Interstitial ordering on the triangular lattice, with V₁, V₂, V₃, V₄ and V₅

The infinite triangular lattice consists of the integer points (x, y), with metric R² = x² + xy + y². Each site has an occupation n = 0 or 1, and H = Σ V nᵢnⱼ, counting each pair once, with couplings labelled by symmetry class. The particles model guest atoms in one gallery of a layered host, ignoring any lower symmetry of the host.

class | R² | example | pairs per site
1 | 1 | (0,0) to (1,0) | 3
2 | 3 | (0,0) to (1,1) | 3
3 | 4 | (0,0) to (2,0) | 3
4 | 7 | (0,0) to (2,1) | 6
5 | 9 | (0,0) to (3,0) | 3

Bound the least energy per site E₀ at each filling θ from 0 to 1/2, for (V₁, V₂, V₃, V₄, V₅) = (4, 1, −1, 2, 1) and (4, 2, 1, 1, −1).

With spatial averages θ = ⟨n⟩ and P = ⟨nᵢnⱼ⟩, the energy per site is E = 3V₁P₁ + 3V₂P₂ + 3V₃P₃ + 6V₄P₄ + 3V₅P₅. An inequality that holds in every state of a small cluster can be averaged over all the cluster's symmetry images. That makes it a linear constraint on these moments in any configuration, periodic or not. Below, a, b, c, … are the values on a cluster's sites, in order, and brackets give the classes of their pairs. Coexisting domains of two structures attain the chord between their points (θ, E). Kanamori's method proves a chord to be E₀ by writing E minus the chord as a sum of nonnegative terms.

For (4, 1, −1, 2, 1), E = 12P₁ + 3P₂ − 3P₃ + 12P₄ + 3P₅. A search of periodic cells suggests these structures, with moments (θ, P₁, P₂, P₃, P₄, P₅):
I: the empty lattice; (0, 0, 0, 0, 0, 0); E = 0
II: particles only at (0,0), with periods (2,0), (0,2) (4-site 2×2 cell); (1/4, 0, 0, 1/4, 0, 0); E = −3/4
III: particles only where y ≡ 0 mod 2 (2-site cell); (1/2, 1/6, 1/6, 1/2, 1/6, 1/6); E = 7/2

On the pair a (0,0), b (2,0) [in class 3], L₁ = ⟨b(1−a)⟩ = θ − P₃ ≥ 0.
Chord I–II is exact, as E + 3θ = 3L₁ + 12P₁ + 3P₂ + 12P₄ + 3P₅ ≥ 0.
On the right triangle a (0,0), b (2,0), c (0,1) [ac in class 1; bc in 2; ab in 3], the integer N = a−b+c has ⟨N⟩ = θ and ⟨N²⟩ = 3θ + 2P₁ − 2P₂ − 2P₃, so N(N−1) ≥ 0 gives L₂ = θ + P₁ − P₂ − P₃ ≥ 0.
On a (2,−1), b (−1,0), c (0,0), d (1,1) [bc in 1; ac, ad, cd in 2; ab, bd in 4], N = a+b+c+d has ⟨N⟩ = 4θ and ⟨N²⟩ = 4θ + 2P₁ + 6P₂ + 4P₄, so (N−1)(N−2) ≥ 0 gives L₃ = 1 − 4θ + P₁ + 3P₂ + 2P₄ ≥ 0.
On the parallelogram a (0,−1), b (−1,0), c (2,0), d (1,1) [ab, cd in 1; ac, ad, bd in 4; bc in 5], N = a+b+c+d has ⟨N⟩ = 4θ and ⟨N²⟩ = 4θ + 4P₁ + 6P₄ + 2P₅, so (N−1)(N−2) ≥ 0 gives L₄ = 1 − 4θ + 2P₁ + 3P₄ + P₅ ≥ 0.
On the rhombus a (0,0), b (1,0), c (0,1), d (1,1) [ab, ac, bc, bd, cd in 1; ad in 2], N = a+b+c+d has ⟨N⟩ = 4θ and ⟨N²⟩ = 4θ + 10P₁ + 2P₂, so (N−1)(N−2) ≥ 0 gives L₅ = 1 − 4θ + 5P₁ + P₂ ≥ 0.
Chord II–III is exact, as E − (17θ − 5) = L₁ + 2L₂ + (3/2)L₃ + 3L₄ + (1/2)L₅ ≥ 0.

So at chemical potential μ the ground state has θ = 1/4 for −3 < μ < 17. A linear program at fixed θ also bounds E₀, starting from the range that the one-site moment leaves each term alone (Fréchet's inequalities). The table gives its bound at the θ of II and III as larger clusters are admitted, and the worst gap there, relative to the 13/4 by which III beats a random arrangement with the same θ, which has E = 27/4.

θ | 1/4 | 1/2 | gap
each term alone (Fréchet) | −3/4 | −3/2 | 154%
plus L on ≤ 3 sites | −3/4 | −3/2 | 154%
plus L on ≤ 4 sites | −3/4 | 7/2 | 0

For (4, 2, 1, 1, −1), E = 12P₁ + 6P₂ + 3P₃ + 6P₄ − 3P₅. The candidates are:
I: θ = 0, E = 0
IV: particles only at (0,0), with periods (3,0), (0,3) (9-site 3×3 cell); (1/9, 0, 0, 0, 0, 1/9); E = −1/3
V: particles only at (0,0), (1,1), with periods (3,0), (0,3) (9-site 3×3 cell); (2/9, 0, 1/9, 0, 0, 2/9); E = 0
VI: particles only where x − y ≡ 0 mod 3 (3-site √3×√3 cell); (1/3, 0, 1/3, 0, 0, 1/3); E = 1
VII: particles only at (0,0), (2,0), (1,1), (2,2), with periods (3,0), (0,3) (9-site 3×3 cell); (4/9, 1/9, 1/3, 1/9, 1/9, 4/9); E = 3
VIII: vacancies only at (0,0), (2,0), (0,1), (1,2), with periods (3,0), (0,3) (9-site 3×3 cell); (5/9, 2/9, 4/9, 2/9, 2/9, 5/9); E = 17/3

On (0,0), (3,0) [in class 5], L₆ = ⟨a(1−b)⟩ = θ − P₅ ≥ 0.
Chord I–IV is exact, as E + 3θ = 3L₆ + 12P₁ + 6P₂ + 3P₃ + 6P₄ ≥ 0.
On (0,0), (3,0), (0,1) [ac in 1; bc in 4; ab in 5], (b+c−a)(b+c−a−1) ≥ 0 gives L₇ = θ − P₁ + P₄ − P₅ ≥ 0.
On (0,0), (1,0), (3,0) [ab in 1; bc in 3; ac in 5], (a+b−c)(a+b−c−1) ≥ 0 gives L₈ = θ + P₁ − P₃ − P₅ ≥ 0.
On a (2,−1), b (0,0), c (1,0), d (2,0), e (0,1), f (1,1), g (2,1), k (0,2), l (1,2), add these lines, whose means follow the arrows:
  −(a + b + c + d + e + f + g + k + l) → −9θ
  ac + ad + bc + be + cd + ce + cf + df + dg + ef + ek + fg + fk + fl + gl + kl → 16P₁
  ab + af + bf + cg + ck + de + dl + el + gk → 9P₂
  ae + ag + bd + bk + cl + dk + eg → 7P₃
  ak + al + bg + bl → 4P₄
Over 2⁹ states the least sum is −1, so L₉ = 1 − 9θ + 16P₁ + 9P₂ + 7P₃ + 4P₄ ≥ 0.
Chord IV–V is exact, as E − (3θ − 2/3) = L₆ + (1/3)L₇ + (5/3)L₈ + (2/3)L₉ + 3P₄ ≥ 0.
On the sites of L₉, add:
  −2(a + b + c + d + e + f + g + k + l) → −18θ
  ac + ad + bc + be + cd + ce + cf + df + dg + ef + ek + fg + fk + fl + gl + kl → 16P₁
  ab + af + bf + cg + ck + de + dl + el + gk → 9P₂
  ae + ag + bd + bk + cl + dk + eg → 7P₃
  ak + al + bg + bl → 4P₄
Over 2⁹ states the least sum is −3, so L₁₀ = 3 − 18θ + 16P₁ + 9P₂ + 7P₃ + 4P₄ ≥ 0.
Chord V–VI is exact, as E − (9θ − 2) = L₆ + (1/3)L₇ + (5/3)L₈ + (2/3)L₁₀ + 3P₄ ≥ 0.
On (3,0), (0,1), (1,3) [all pairs in class 4], (a+b+c−1)(a+b+c−2) ≥ 0 gives L₁₁ = 1 − 3θ + 3P₄ ≥ 0.
On the sites of L₉, add:
  −3(a + b + c + d + e + f + g + k + l) → −27θ
  ac + ad + bc + be + cd + ce + cf + df + dg + ef + ek + fg + fk + fl + gl + kl → 16P₁
  ab + af + bf + cg + ck + de + dl + el + gk → 9P₂
  ae + ag + bd + bk + cl + dk + eg → 7P₃
  ak + al + bg + bl → 4P₄
Over 2⁹ states the least sum is −6, so L₁₂ = 6 − 27θ + 16P₁ + 9P₂ + 7P₃ + 4P₄ ≥ 0.
Chord VI–VII is exact, as E − (18θ − 5) = L₆ + (1/3)L₇ + (5/3)L₈ + L₁₁ + (2/3)L₁₂ ≥ 0.
On the sites of L₉, add:
  −4(a + b + c + d + e + f + g + k + l) → −36θ
  ac + ad + bc + be + cd + ce + cf + df + dg + ef + ek + fg + fk + fl + gl + kl → 16P₁
  ab + af + bf + cg + ck + de + dl + el + gk → 9P₂
  ae + ag + bd + bk + cl + dk + eg → 7P₃
  ak + al + bg + bl → 4P₄
Over 2⁹ states the least sum is −10, so L₁₃ = 10 − 36θ + 16P₁ + 9P₂ + 7P₃ + 4P₄ ≥ 0.
Chord VII–VIII is exact, as E − (24θ − 23/3) = L₆ + (1/3)L₇ + (5/3)L₈ + L₁₁ + (2/3)L₁₃ ≥ 0.
So θ = 1/9 for −3 < μ < 3, θ = 2/9 for 3 < μ < 9, θ = 1/3 for 9 < μ < 18 and θ = 4/9 for 18 < μ < 24. At θ = 4/9 the linear program's bound, with Fréchet's inequalities always kept, drops from 3 to 107/36 without L₇, 400/147 without L₈ and 112/39 without L₁₁. No other single L matters there.

The searches whose results were kept took 0.7 s, with candidate clusters and inequalities already listed.